Building the Kantorovich potential of five electrons on 11 sites of a triangular lattice

A finite lattice model has five electrons, at most one per site. Along two unit vectors at 60°, the sites are A (2,0), B (3,0), C (2,1), D (2,2), E (0,3), F (1,3), G (2,3), H (1,4), J (2,4), K (0,5), L (2,5):

   A B
    C
     D
  E F G
     H J
    K   L

The Coulomb pair energy 36/r is rounded to w = 36, 21, 18, 14, 12, 10, 10, 9, 8, 8, 7 at squared distances r² = 1, 3, 4, 7, 9, 12, 13, 16, 19, 21, 25. The mean occupations are ρ = A 0.4, B 0.6, C 0.5, D 0.6, E 0.1, F 0.4, G 0.6, H 0.5, J 0.6, K 0.3, L 0.4. A plan is a mixture of configurations (lists of occupied sites) with these means, and V is the least mean repulsion of any plan. No quantum state with these occupations has less.

The pair energies are
   B  C  D  E  F  G  H  J  K  L
A 36 36 18 14 14 12 10  9  8  7
B    36 21 12 14 14 10 10  8  8
C       36 18 21 18 14 12 10  9
D          21 36 36 21 18 14 12
E             36 18 21 14 18 10
F                36 36 21 21 14
G                   36 36 18 18
H                      36 36 21
J                         21 36
K                            18

Given any potential u on the sites, call a configuration's repulsion minus its sum of u its net energy. If c is the lowest of the 462 net energies, averaging gives V ≥ c + Σ u_i ρ_i. Start from the Hartree potential Σ_{j≠i} w_ij ρ_j, rounded: u = A 80, B 77, C 99, D 106, E 88, F 114, G 112, H 109, J 97, K 80, L 74. The lowest is ADEHL, with c = 155 − 80 − 106 − 88 − 109 − 74 = −302, so V ≥ −302 + 479.2 = 177.2.

If every lowest configuration has at most k electrons in a set S, but ρ(S) > k, raising u on S by δ gains δ(ρ(S) − k), until a fuller configuration ties. Each step scans many sets for an S with a large gain. It lists the configurations that are lowest, then one that ties with them soonest and its present net energy. A site written twice counts double, and is raised by 2δ.
1. S = BDFG has ρ = 2.2 but gets 1 from ADEHL. ADFJK has 2 there, at 180 − 80 − 106 − 114 − 97 − 80 = −297, so δ = 5. Now u = (80, 82, 99, 111, 88, 119, 117, 109, 97, 80, 74), c = −307, V ≥ 183.2.
2. S = ABCGHJ has ρ = 3.2 but gets 2 from ADEHL, ADFJK, BDEHL. ACFGL has 3 there, at 185 − 80 − 99 − 119 − 117 − 74 = −304, so δ = 3. Now u = (83, 85, 102, 111, 88, 119, 120, 112, 100, 80, 74), c = −313, V ≥ 186.8.
3. S = ABCDGHK has ρ = 3.5 but gets 3 from ACFGL, ADEHL, ADFJK, BDEHL, CEGHL. ACFGK has 4 there, at 194 − 83 − 102 − 119 − 120 − 80 = −310, so δ = 3. Now u = (86, 88, 105, 114, 88, 119, 123, 115, 100, 83, 74), c = −322, V ≥ 188.3.
4. S = CDGJ has ρ = 2.3 but gets at most 2 from ACFGK, ACFGL, ACGHL, ADEHL, ADFJK, BCEGH, BCFGK, BDEHL, CEGHL. ACFGJ has 3 there, at 215 − 86 − 105 − 119 − 123 − 100 = −318, so δ = 4. Now u = (86, 88, 109, 118, 88, 119, 127, 115, 104, 83, 74), c = −330, V ≥ 189.5.
5. S = ABCD has ρ = 2.1 but gets at most 2 from ACFGJ, ACFGK, ACFGL, ACGHL, ADFJK, BCEGH, BCFGK, CEGHL. ABDHJ has 3 there, at 189 − 86 − 88 − 118 − 115 − 104 = −322, so δ = 8. Now u = (94, 96, 117, 126, 88, 119, 127, 115, 104, 83, 74), c = −346, V ≥ 190.3.
6. S = DEGJL has ρ = 2.3 but gets at most 2 from ABDHJ, ACDHJ, ACFGJ, ACFGK, ACFGL, ACGHL, ADFJK, BCEGH, BCFGK. ADEHJ has 3 there, at 182 − 94 − 126 − 88 − 115 − 104 = −345, so δ = 1. Now u = (94, 96, 117, 127, 89, 119, 128, 115, 105, 83, 75), c = −348, V ≥ 190.6.
7. S = BCDGJKL has ρ = 3.6 but gets at most 3 from ABDHJ, ACDHJ, ACFGJ, ACFGL, ACGHL, ADEHJ, ADFJK, ADGHL, BCEGH, BDEHJ. ACGJK has 4 there, at 180 − 94 − 117 − 128 − 105 − 83 = −347, so δ = 1. Now u = (94, 97, 118, 128, 89, 119, 129, 115, 106, 84, 76), c = −351, V ≥ 191.2.
8. S = BCDDFGHJKL has ρ = 5.1 but gets at most 5 from 17 configurations. BCDHJ has 6 there, at 214 − 97 − 118 − 128 − 115 − 106 = −350, so δ = 1. Now u = (94, 98, 119, 130, 89, 120, 130, 116, 107, 85, 77), c = −356, V ≥ 191.3.

The lowest configurations can now be mixed into ρ, and such a plan attains the bound:
probability | configuration | repulsion | sum of u
0.2 | BCGHL | 36 + 14 + 10 + 8 + 18 + 14 + 9 + 36 + 18 + 21 = 184 | 540
0.1 | ACDHJ | 36 + 18 + 10 + 9 + 36 + 14 + 12 + 21 + 18 + 36 = 210 | 566
0.1 | ADFJK | 18 + 14 + 9 + 8 + 36 + 18 + 14 + 21 + 21 + 21 = 180 | 536
0.1 | ADGHL | 18 + 12 + 10 + 7 + 36 + 21 + 12 + 36 + 18 + 21 = 191 | 547
0.1 | ADGJK | 18 + 12 + 9 + 8 + 36 + 18 + 14 + 36 + 18 + 21 = 190 | 546
0.1 | BCFGJ | 36 + 14 + 14 + 10 + 21 + 18 + 12 + 36 + 21 + 36 = 218 | 574
0.1 | BCFGL | 36 + 14 + 14 + 8 + 21 + 18 + 9 + 36 + 14 + 18 = 188 | 544
0.1 | BDEHJ | 21 + 12 + 10 + 10 + 21 + 21 + 18 + 21 + 14 + 36 = 184 | 540
0.1 | BDFJK | 21 + 14 + 10 + 8 + 36 + 18 + 14 + 21 + 21 + 21 = 184 | 540
Hence V = 0.2·184 + 0.1·210 + 0.1·180 + 0.1·191 + 0.1·190 + 0.1·218 + 0.1·188 + 0.1·184 + 0.1·184 = 191.3, which is 48.25 below the mean field, Σ_{i<j} w_ij ρ_i ρ_j = 239.55. Relative to that 48.25, the gap was 29% initially, 9.3% after step 2, 3.7% after step 4, 1.5% after step 6 and 0.21% after step 7.